Ground-state phase diagram of the hard-core lattice gas on the body-centred tetragonal lattice

The infinite body-centred tetragonal lattice consists of the integer points (x, y, z) with all three coordinates even or all odd, with metric R² = x² + y² + 3z². Each site has an occupation n = 0 or 1, and H = Σ V nᵢnⱼ − Σ μ nᵢ, counting each pair once, with couplings labelled by symmetry class. No two particles may form a pair of class 1 or 2.

class | R² | example | pairs per site
1 | 4 | (0,0,0) to (2,0,0) | 2
2 | 5 | (0,0,0) to (1,1,1) | 4
3 | 8 | (0,0,0) to (2,2,0) | 2
5 | 13 | (0,0,0) to (3,1,1) | 8

Bound the ground-state energy per site, E₀, for all real V₃, V₅ and μ.

With spatial averages θ = ⟨n⟩ and P = ⟨nᵢnⱼ⟩, the energy per site is E = −μθ + 2V₃P₃ + 8V₅P₅. An inequality that holds in every state of a small cluster can be averaged over all the cluster's symmetry images. That makes it a linear constraint on these moments in any configuration, periodic or not. Below, a, b, c, … are the values on a cluster's sites, in order, and brackets give the classes of their pairs.

On the right triangle a (−2,0,0), b (0,2,0), c (1,1,1) [bc excluded; ab in class 3; ac in 5], the integer N = b+c−a has ⟨N⟩ = θ and ⟨N²⟩ = 3θ − 2P₃ − 2P₅, so N(N−1) ≥ 0 gives L₁ = θ − P₃ − P₅ ≥ 0.
On the triangle a (0,0,0), b (0,2,0), c (3,1,1) [ab excluded; ac, bc in 5], (a+b−c)(a+b−c−1) ≥ 0 gives L₂ = θ − 2P₅ ≥ 0.
On a (0,0,0), b (2,0,0), c (0,2,0), d (2,2,0), e (−1,1,1), f (1,1,1) [ab, ac, ae, af, bd, bf, cd, ce, cf, df, ef excluded; ad, bc in 3; be, de in 5], N = a+b+c+d+e+f has ⟨N⟩ = 6θ and ⟨N²⟩ = 6θ + 4P₃ + 4P₅, so (N−1)(N−2) ≥ 0 gives L₃ = 1 − 6θ + 2P₃ + 2P₅ ≥ 0.
On a (0,0,0), b (2,0,0), c (0,2,0), d (2,2,0), e (1,−1,1), f (−1,1,1), g (1,1,1) [ab, ac, ae, af, ag, bd, be, bg, cd, cf, cg, dg, eg, fg excluded; ad, bc, ef in 3; bf, ce, de, df in 5], N = a+b+c+d+e+f+g has ⟨N⟩ = 7θ and ⟨N²⟩ = 7θ + 6P₃ + 8P₅, so (N−1)(N−2) ≥ 0 gives L₄ = 1 − 7θ + 3P₃ + 4P₅ ≥ 0.
On a (0,−2,0), b (2,−2,0), c (0,0,0), d (2,0,0), e (0,2,0), f (2,2,0), g (−1,−1,1), k (1,−1,1), l (3,−1,1), m (−1,1,1), o (1,1,1), p (3,1,1), add these lines, whose means follow the arrows:
  −(a + b + e + f + g + l + m + p) − 2(c + d + k + o) → −16θ
  ad + bc + cf + de + go + km + kp + lo → 8P₃
  al + am + ao + bg + bo + bp + cl + cp + dg + dm + eg + ek + ep + fk + fl + fm → 16P₅
Over 79 allowed states the least sum is −2, so L₅ = 1 − 8θ + 4P₃ + 8P₅ ≥ 0.

These, with the obvious P₃ ≥ 0 and P₅ ≥ 0, enclose a polytope with 6 vertices. As E is linear, its least value at a vertex bounds E₀ from below.

vertex | k with Lₖ = 0 | θ | P₃ | P₅ | E
I | 1, 2 | 0 | 0 | 0 | 0
II | 1, 3, 4, 5 | 1/4 | 1/4 | 0 | (2V₃ − μ)/4
III | 1, 2, 3 | 1/4 | 1/8 | 1/8 | (V₃ + 4V₅ − μ)/4
IV | 2, 3, 4 | 1/5 | 0 | 1/10 | (4V₅ − μ)/5
V | 4, 5 | 1/6 | 0 | 1/24 | (2V₅ − μ)/6
VI | 5 | 1/8 | 0 | 0 | −μ/8

Periodic structures realize these:
I: the empty lattice.
II: particles only where x + y + z ≡ 0 mod 4 (4-site cell, space group I4/mmm).
III: particles only where 3x − y ≡ 0 mod 8 (4-site cell, space group Immm).
IV: particles only where 2x + y ≡ 0 mod 5 (5-site cell, space group I4/m).
V: particles only where 3x + 2y + 3z ≡ 0 mod 12 (6-site cell, space group C2/m).
VI: particles only at (0,0,0), with periods (4,0,0), (0,4,0), (2,2,2) (8-site cell, space group I4/mmm).

As all 6 are realized, the bound is always exact. A realized vertex is a ground state wherever no adjacent vertex (in brackets) is lower:
I: 2V₃ ≥ μ (II), V₃ + 4V₅ ≥ μ (III), 4V₅ ≥ μ (IV), μ ≤ 0 (VI).
II: μ ≥ 2V₃ (I), 4V₅ ≥ V₃ (III), 16V₅ + μ ≥ 10V₃ (IV), 4V₅ + μ ≥ 6V₃ (V), μ ≥ 4V₃ (VI).
III: μ ≥ V₃ + 4V₅ (I), V₃ ≥ 4V₅ (II), μ ≥ 5V₃ + 4V₅ (IV).
IV: μ ≥ 4V₅ (I), 10V₃ ≥ 16V₅ + μ (II), 5V₃ + 4V₅ ≥ μ (III), μ ≥ 14V₅ (V).
V: 6V₃ ≥ 4V₅ + μ (II), 14V₅ ≥ μ (IV), μ ≥ 8V₅ (VI).
VI: μ ≥ 0 (I), 4V₃ ≥ μ (II), 8V₅ ≥ μ (V).

The last table starts from the box in which each moment has its own range, and admits the Lₖ by cluster size. It counts the region's vertices and those that a structure realizes. The searches whose results were kept took 0.2 s, with candidate clusters and inequalities already listed.

inequalities | vertices | realized | relative volume
none | 8 | 1 | 922
up to 3 sites | 5 | 1 | 115
up to 6 sites | 5 | 4 | 1.12
up to 7 sites | 5 | 4 | 1.03
up to 12 sites | 6 | 6 | 1.00